A two-electron InN quantum dot in a magnetic field

Two electrons move in a continuous plane with ħω₀ = 10 meV of parabolic confinement and a perpendicular field of 2 T. InN is modelled by one band with m* = 0.07, dielectric constant 15 and |g*| = 1.7, taking 1 hartree = 27211.4 meV and μ_B = 0.057884 meV/T as exact. Is the ground state a singlet or a triplet?

Bounds on ε, on energies and on the fields at which levels change order are rounded outwards (lower ones down, upper ones up). Percentages come from the printed bounds.

In meV, ½ħω_c = 0.057884 × 2/0.07 = 1.653829, ħω = √(10² + 1.653829²) = 10.13583, and the effective hartree is 27211.4 × 0.07/15² = 8.465769. So the relative motion is p² + r²/4 + λ/r with λ = √(8.465769/10.13583) = 0.9139102. If λ/r raises its lowest level of angular momentum m by ε, the energy is 10.13583(2 + m + ε) − 1.653829m, less 1.7 × 0.057884 × 2 = 0.196806 for the triplets of odd m. Only m ≥ 0 can win.

In the free state, Bazley gives ε ≥ min(λ/⟨r⟩, 2), and first order ε ≤ λ⟨r⟩/(2m + 1). The tangent 1/r ≥ 3/2a − r²/2a³ leaves an oscillator.
m | ⟨r⟩ | Bazley | a | tangent | first order
0 | √(π/2) | 0.729 | 1.6 | 0.8568 + 1(√0.5538 − 1), so 0.600 | 1.146
1 | (3/2)√(π/2) | 0.486 | 2.1 | 0.6528 + 2(√0.8026 − 1), so 0.444 | 0.573
2 | (15/8)√(π/2) | 0.388 | 2.5 | 0.5483 + 3(√0.8830 − 1), so 0.367 | 0.430

Now let f be that state times n powers of r. Rayleigh–Ritz gives upper bounds, and the inner projection λ/r ≥ λ|g⟩⟨g|r|g⟩⁻¹⟨g|, on the functions g = (free Hamiltonian − energy)f, gives lower ones.
m | at λ = 0 | simple bounds | n = 8
0 | 20.272 | [27.660, 31.888] | [29.68351, 29.68352]
1 | 28.557 | [33.482, 34.365] | [34.10465, 34.10466]
2 | 37.236 | [41.168, 41.595] | [41.49842, 41.49843]
The tangent at a = 2.9 puts m = 3 above 48.763 even with the Zeeman term, and rises by about 8.1 for each further m. So the ground state is the m = 0 singlet, with the m = 1 triplet 4.42113 to 4.42115 meV higher. The simple bounds already decide among the listed m.

The first five m have these energies at other fields, where a higher m may lie lower.
B (T) | ħω | λ | m = 0 | m = 1 | m = 2 | m = 3 | m = 4
0 | √(100 + 0²) = 10.00 | 0.9201 | [29.337, 29.338] | [35.508, 35.509] | [44.233, 44.234] | [53.557, 53.558] | [63.125, 63.126]
0.5 | √(100 + 0.41346²) = 10.009 | 0.9197 | [29.359, 29.360] | [35.074, 35.075] | [43.442, 43.443] | [52.312, 52.313] | [61.524, 61.525]
1 | √(100 + 0.82691²) = 10.034 | 0.9185 | [29.424, 29.425] | [34.695, 34.696] | [42.723, 42.724] | [51.155, 51.156] | [60.028, 60.029]
3 | √(100 + 2.4807²) = 10.303 | 0.9065 | [30.108, 30.109] | [33.728, 33.729] | [40.549, 40.550] | [47.390, 47.391] | [55.068, 55.069]
4 | √(100 + 3.3077²) = 10.533 | 0.8965 | [30.691, 30.692] | [33.557, 33.558] | [39.863, 39.864] | [46.000, 46.001] | [53.175, 53.176]
6 | √(100 + 4.9615²) = 11.163 | 0.8708 | [32.284, 32.285] | [33.771, 33.772] | [39.207, 39.208] | [44.102, 44.103] | [50.437, 50.438]

These selected pairs of levels provably change order:
m | n | between (T) | width/upper end | time
0 and 1 | 2 | 8.425 and 8.479 | 0.64% | 0.35 s
0 and 1 | 3 | 8.4546 and 8.4572 | 0.031% | 0.29 s
0 and 1 | 4 | 8.45597 and 8.45614 | 0.0020% | 0.28 s
0 and 1 | 6 | 8.45605 and 8.45606 | 0.00012% | 0.28 s
1 and 3 | 8 | 33.55257 and 33.55258 | 3.0×10⁻⁵% | 0.29 s